One electron on the bare nuclei of C₂H₈OSi (SMILES OCC[SiH3])

The 12 nuclei of C₂H₈OSi are fixed by this idealized Z-matrix, in bohr and degrees:
O1
C2 O1 2.7
C3 C2 2.9 O1 108
Si4 C3 3.5 C2 115 O1 180
H5 O1 1.85 C2 107 C3 180
H6 C2 2.05 O1 108 H5 −60
H7 C2 2.05 O1 108 H5 60
H8 C3 2.05 C2 109 O1 55
H9 C3 2.05 C2 109 O1 −55
H10 Si4 2.8 C3 110 C2 −60
H11 Si4 2.8 C3 110 C2 60
H12 Si4 2.8 C3 111 C2 180
One nonrelativistic electron in ℝ³ has H = −½Δ − Σ Zᵢ/rᵢ in atomic units. We enclose the deepest levels of this ion, C₂H₈OSi⁴¹⁺.

Bounds are rounded outwards (lower ones down, upper ones up). Percentages come from the printed numbers.

Near a nucleus Z, the other 11 attract by Φ + U₁ + U₂ + …, where the multipole Uₗ has the angular mean square (Mₗrˡ)²/(2l+1), so M₁ is the field. Its 1s level should be near e = −Z²/2 − Φ. Distances are shown rounded, but all sums use them unrounded.
O1: Φ = 6/2.7 + 6/4.53 + 14/7.75 + 1/1.85 + 2×1/3.86 + 2×1/4.90 + 2×1/8.72 + 1/9.74 ≈ 7.150, so e ≈ −39.150. The fields, 0.82 from C2, 0.29 from H5, 0.29 from C3, 0.23 from Si4 and 7 more, combine to M₁ = 1.38; M₂ = 0.387 and M₃ = 0.168.
Si4: Φ = 8/7.75 + 6/5.41 + 6/3.5 + 1/9.08 + 2×1/5.84 + 2×1/4.64 + 3×1/2.8 ≈ 5.811, so e ≈ −103.811. The fields, 0.49 from C3, 0.21 from C2, 0.13 from O1, 0.13 from H10 and 7 more, combine to M₁ = 0.817; M₂ = 0.160 and M₃ = 0.074.

Cutting space into disjoint balls and their exterior, with Neumann conditions, lowers every level. For a nucleus alone in a ball of radius d, the slopes of hydrogen's regular s and p solutions at Zd give floors, in units of Z²: Si (d = 1) has its first two levels above −0.501×196 and −0.127×196; O (d = 1.1) has its first two levels above −0.501×64 and −0.151×64; C (d = 0.7) has no level under −0.522×36; H (d = 0.6) has no level under −2.557. In Si4's ball the others attract by at most Σ Z/(distance − 1) ≈ 8/6.75 + 6/4.41 + 6/2.5 + 1/8.08 + 2×1/4.84 + 2×1/3.64 + 3×1/1.8, which rounds up to 7.7. The exterior's potential is harmonic, so it is lowest on some ball's surface. For each ball, here are that attraction, the floors under its first two levels, and the floor under the potential on its surface.
ball | others | first | second | surface
O1 | 10.6 | −42.7 | −20.3 | −17.9
C2 | 12.7 | −31.5 | – | −21.3
C3 | 12.8 | −31.6 | – | −21.4
Si4 | 7.7 | −105.9 | −32.6 | −21.7
H8 (the worst H) | 12.8 | −15.4 | – | −14.5
So at most 2 levels lie under ρ = −32.6, set by Si4's second level, and the ground energy is at least −105.9, against −882 for the united atom. The balls tried give no ρ a full hartree above the 1s levels of C, so those aren't enclosed.

With that count, Temple's lower bound lies about σ²/(−32.6 − e) under the energy of a trial function with variance σ². A plain 1s has σ² ≈ M₁²/Z² + 9M₂²/2Z⁴ + 45M₃²/Z⁶. The factor 1 + Σ Uₗ(1/(lZ²) + r/((l+1)Z)), over l ≤ L, cancels those multipoles and gains about 9M₁²/4Z⁴ + 15M₂²/2Z⁶ + 525M₃²/8Z⁸.
O1: σ² ≈ 1.38²/64 + 0.387²/910 + 0.168²/5825 ≈ 0.030, and with every remainder bounded it is at most 0.030, costing 0.030/6.55 = 0.0046. Polarizing gains 0.0010 + 4.3×10⁻⁶ + 1.1×10⁻⁷, and leaves σ² ≤ 0.00023, 1.6×10⁻⁵, 9.3×10⁻⁶ for L = 1, 2, 3.
Si4: σ² ≈ 0.817²/196 + 0.160²/8537 + 0.074²/167323 ≈ 0.0034, and with every remainder bounded it is at most 0.0035, costing 0.0035/71.2 = 4.9×10⁻⁵. Polarizing gains 3.9×10⁻⁵ + 2.5×10⁻⁸ + 2.4×10⁻¹⁰, and leaves σ² ≤ 3.3×10⁻⁶, 4.6×10⁻⁸, 1.2×10⁻⁸ for L = 1, 2, 3.

Lehmann's method treats the 2 functions together: if (H−λ)(H−ρ) is negative on the span of m of them, m levels lie between λ and ρ. Terms between sites are bounded by Cauchy–Schwarz. This and Ritz's upper bounds take 0.2 s of interval arithmetic. The table has each level's enclosure without polarization, its widths before rounding as L grows, and the best enclosure.
level | near | L=0 | widths at L=1, 2, 3 | best | width/Φ
1 | Si4 | [−103.810630, −103.810581] | 5×10⁻⁸, 6×10⁻¹⁰, 1×10⁻¹⁰ | [−103.810620308, −103.810620307] | 2×10⁻⁸%
2 | O1 | [−39.1547, −39.1500] | 3×10⁻⁵, 2×10⁻⁶, 1×10⁻⁶ | [−39.151146, −39.151144] | 3×10⁻⁵%

To more digits O1's e is in [−39.1500953, −39.1500952], so level 2 lies between 0.00104 and 0.00106 below it. The balls' −105.9 was 2.0% too low.